Sums of squares for the gap of a 5-state chain with a matrix-product ground state

On an infinite chain with the states |0⟩, |1⟩, |2⟩, |3⟩, |4⟩, Ω has amplitudes ⋯A(s₁)A(s₂)⋯, where
A(0) = [[0,0,1], [2,0,0], [0,2,0]]
A(1) = [[0,2,0], [0,0,1], [3,0,0]]
A(2) = [[1,0,0], [0,2,0], [0,0,3]]
A(3) = [[1,0,0], [0,−2,0], [0,0,−1]]
A(4) = [[0,0,1], [−1,0,0], [0,−2,0]]
In H = Σhᵢ, each h = 3P₁ + 2P₂ + 2P₃ acts on 2 adjacent sites. The P's project on the spans of these vectors:
P₁: |00⟩ − |04⟩ − |21⟩ − |31⟩; |13⟩ + |31⟩ − |40⟩ − 2|44⟩; 2|12⟩ + 2|13⟩ − |21⟩ + |31⟩; |12⟩ − |13⟩ − |21⟩ + |31⟩ − 2|40⟩ + 2|44⟩; 3|00⟩ + |04⟩ − 2|12⟩ − |13⟩ + |31⟩ + |44⟩
P₂: |23⟩ − |32⟩; |10⟩ + |14⟩ − |22⟩ − |23⟩; |10⟩ − |14⟩ + |32⟩ − |33⟩ − 2|41⟩; 4|01⟩ − |10⟩ + 2|14⟩ − |22⟩ + |32⟩ − |33⟩ − |41⟩; 2|14⟩ + 2|23⟩ + 3|32⟩ + 5|33⟩ − 2|41⟩
P₃: |30⟩ + |34⟩ − |42⟩ − |43⟩; |11⟩ − |20⟩ + |24⟩ + |34⟩ − |42⟩; |11⟩ − |20⟩ − |24⟩ − |34⟩ − |43⟩; |02⟩ − |03⟩ − |11⟩ − |20⟩ − |24⟩ − |30⟩ − |43⟩; |02⟩ − |03⟩ + |24⟩ − |30⟩ − 2|34⟩ − |42⟩ − |43⟩; 2|02⟩ + 2|03⟩ − |20⟩ + |30⟩ − |42⟩ + |43⟩
Bound the bulk gap Δ.

All bounds are rounded outwards (lower ones down, upper ones up). The percentage width comes from the printed bounds, as does the factor after “at least”, which is rounded down.

The entries of A(s₁)A(s₂) give the 2-site states that occur in Ω:
(1,1): 3|01⟩ + 4|10⟩ − 2|14⟩ + |22⟩ + |23⟩ + |32⟩ + |33⟩ + 3|41⟩
(1,2): 2|00⟩ − 2|04⟩ + 4|12⟩ − 4|13⟩ + 2|21⟩ + 2|31⟩ + 2|40⟩ − 2|44⟩
(1,3): 3|02⟩ − |03⟩ + 2|11⟩ + |20⟩ + |24⟩ + |30⟩ + |34⟩ + 3|42⟩ − |43⟩
(2,1): 2|02⟩ + 2|03⟩ + 3|11⟩ + 4|20⟩ − 2|24⟩ − 4|30⟩ + 2|34⟩ − |42⟩ − |43⟩
(2,2): 4|01⟩ + 2|10⟩ − 2|14⟩ + 4|22⟩ − 4|23⟩ − 4|32⟩ + 4|33⟩ − 2|41⟩
(2,3): 2|00⟩ + 2|04⟩ + 3|12⟩ − |13⟩ + 2|21⟩ − 2|31⟩ − |40⟩ − |44⟩
(3,1): 4|00⟩ − 2|04⟩ + 3|12⟩ + 3|13⟩ + 9|21⟩ − 3|31⟩ − 4|40⟩ + 2|44⟩
(3,2): 4|02⟩ − 4|03⟩ + 6|11⟩ + 6|20⟩ − 6|24⟩ − 2|30⟩ + 2|34⟩ − 4|42⟩ + 4|43⟩
(3,3): 2|01⟩ + 3|10⟩ + 3|14⟩ + 9|22⟩ − 3|23⟩ − 3|32⟩ + |33⟩ − 2|41⟩
They span 9 of 25 dimensions. Products of length 2 span all 3×3 matrices and 3 sites have exactly 9 zero-energy states. So on any longer stretch those differ only by their end indices, and Ω is the infinite chain's only one.

The transfer map E(X) = ΣA(s)XA(s)ᵀ is [[2,4,2], [5,8,1], [9,8,10]] on X₁₁,X₂₂,X₃₃ and [[0,2,1], [6,8,3], [6,0,2]] on X₁₂,X₂₃,X₃₁ (likewise transposed). From (x − 2)²(x − 6)(x² − 8x − 18)²(x² − 14x − 14) = 0 its top eigenvalue is λ = 7 + 3√7, with left eigenvector L = diag(1, 1.362, 0.6809) and right R = diag(1, 1.283, 3.902). The next in modulus is 9.83, so the correlation length is 2.39.

One site has density matrix [[0.1591,0,0,0,−0.0287], [0,0.2053,0,0,0], [0,0,0.3952,−0.1729,0], [0,0,−0.1729,0.1319,0], [−0.0287,0,0,0,0.1085]]. A single mode Σₓe^(ikx)(Oₓ − ⟨O⟩)Ω is orthogonal to Ω, so Δ is at most its energy f/S, where f and S are the Fourier sums over all x of ⟨O₀†HOₓ⟩ and of the connected Cₓ = ⟨O₀†Oₓ⟩. Cₓ and S come from unrounded values. The 9 best distinct bounds from the |s⟩⟨t|, with k the best multiple of π/2 or π/3 for each O:
O | ⟨O⟩ | C₀, C₁, C₂ | f | k | S | Δ ≤
|0⟩⟨1| | 0 | 0.205, 0.0348, 0.0186 | 0.588 + 0.0633 cos k | 0 | 0.379 | 1.72
|0⟩⟨2| | 0 | 0.395, 0.0361, 0.0286 | 1.05 + 0.0649 cos k | 0 | 0.639 | 1.75
|1⟩⟨0| | 0 | 0.159, 0.0348, 0.0186 | 0.421 + 0.0351 cos k | 0 | 0.333 | 1.37
|1⟩⟨2| | 0 | 0.395, 0.0502, 0.0356 | 0.947 − 0.100 cos k | 0 | 0.690 | 1.23
|1⟩⟨3| | 0 | 0.132, −0.00478, 0.0103 | 0.3245 − 0.03377 cos k | 0 | 0.1730 | 1.69
|2⟩⟨0| | 0 | 0.159, 0.0361, 0.0286 | 0.3711 − 0.02296 cos k | 0 | 0.4025 | 0.865
|2⟩⟨1| | 0 | 0.205, 0.0502, 0.0356 | 0.463 − 0.0283 cos k | 0 | 0.500 | 0.870
|2⟩⟨2| | 0.395 | 0.239, 0.0463, 0.0100 | 0.666 − 0.0126 cos k | 0 | 0.367 | 1.79
|2⟩⟨4| | 0 | 0.108, 0.0294, 0.00346 | 0.234 + 0.0372 cos k | 0 | 0.177 | 1.54
Optimizing a plane wave of one tensor B that replaces the A's on 1, 2, 3 sites (36, 180, 900 parameters, 5 s) gives Δ ≤ 0.122, 0.109, 0.108 at k = 0.

Lower bounds. Let εₘ be the least nonzero level of m consecutive terms with open ends. Terms more than 1 apart commute, so their products are ≥ 0, and ‖h‖ ≤ 3. Squaring the block and adding its translates, as Knabe did, then gives Δ ≥ (mεₘ − 3)/(m − 1), which no length below makes positive. More flexibly, a semidefinite program makes Σᵢⱼhᵢhⱼ/(m − |i − j|) − γΣhᵢ/m + Y⊗1 − 1⊗Y ≥ 0 on the block, where Y acts on the excited states of m − 1 terms, within each class of strings that they connect. Over all translates Y cancels and only distant products are missing, so H² ≥ γH and Δ ≥ γ.
m | largest matrix | εₘ ≥ | unknowns in Y | γ | seconds
2 | 42 | 0.3116 | 51 | fails (≈ −1.1) | 0.05
3 | 209 | 0.2640 | 2301 | 0.0389 | 7

What mattered at m = 3. Each version of that inequality is limited by a worst block state (uncertified), whose products at distance 0, 1, … add up to about the best γ, in units of its energy. With Y = 0 it has 25, 52, 23% of its energy on successive terms, whereas Y forces equal shares.
version | % of its energy in the leading parts of h | products by distance | γ
Y = 0 | P₁: 40, P₃: 38, P₂: 22 | 2.399, −3.218, 0.133 | none
no products beyond distance 1 | P₃: 39, P₁: 32, P₂: 29 | 2.324, −2.679 | none
full | P₃: 40, P₂: 32, P₁: 28 | 2.2841, −2.3549, 0.1099 | 0.0389
The best trial state puts 27, 33, 40% of its energy in P₁, P₂, P₃.

So 0.0389 ≤ Δ ≤ 0.108, a width of 64% of the upper bound. The level ε₃ exceeds Δ by a factor of at least 2.4. A ring of 6 sites has gap 0.108 (uncertified).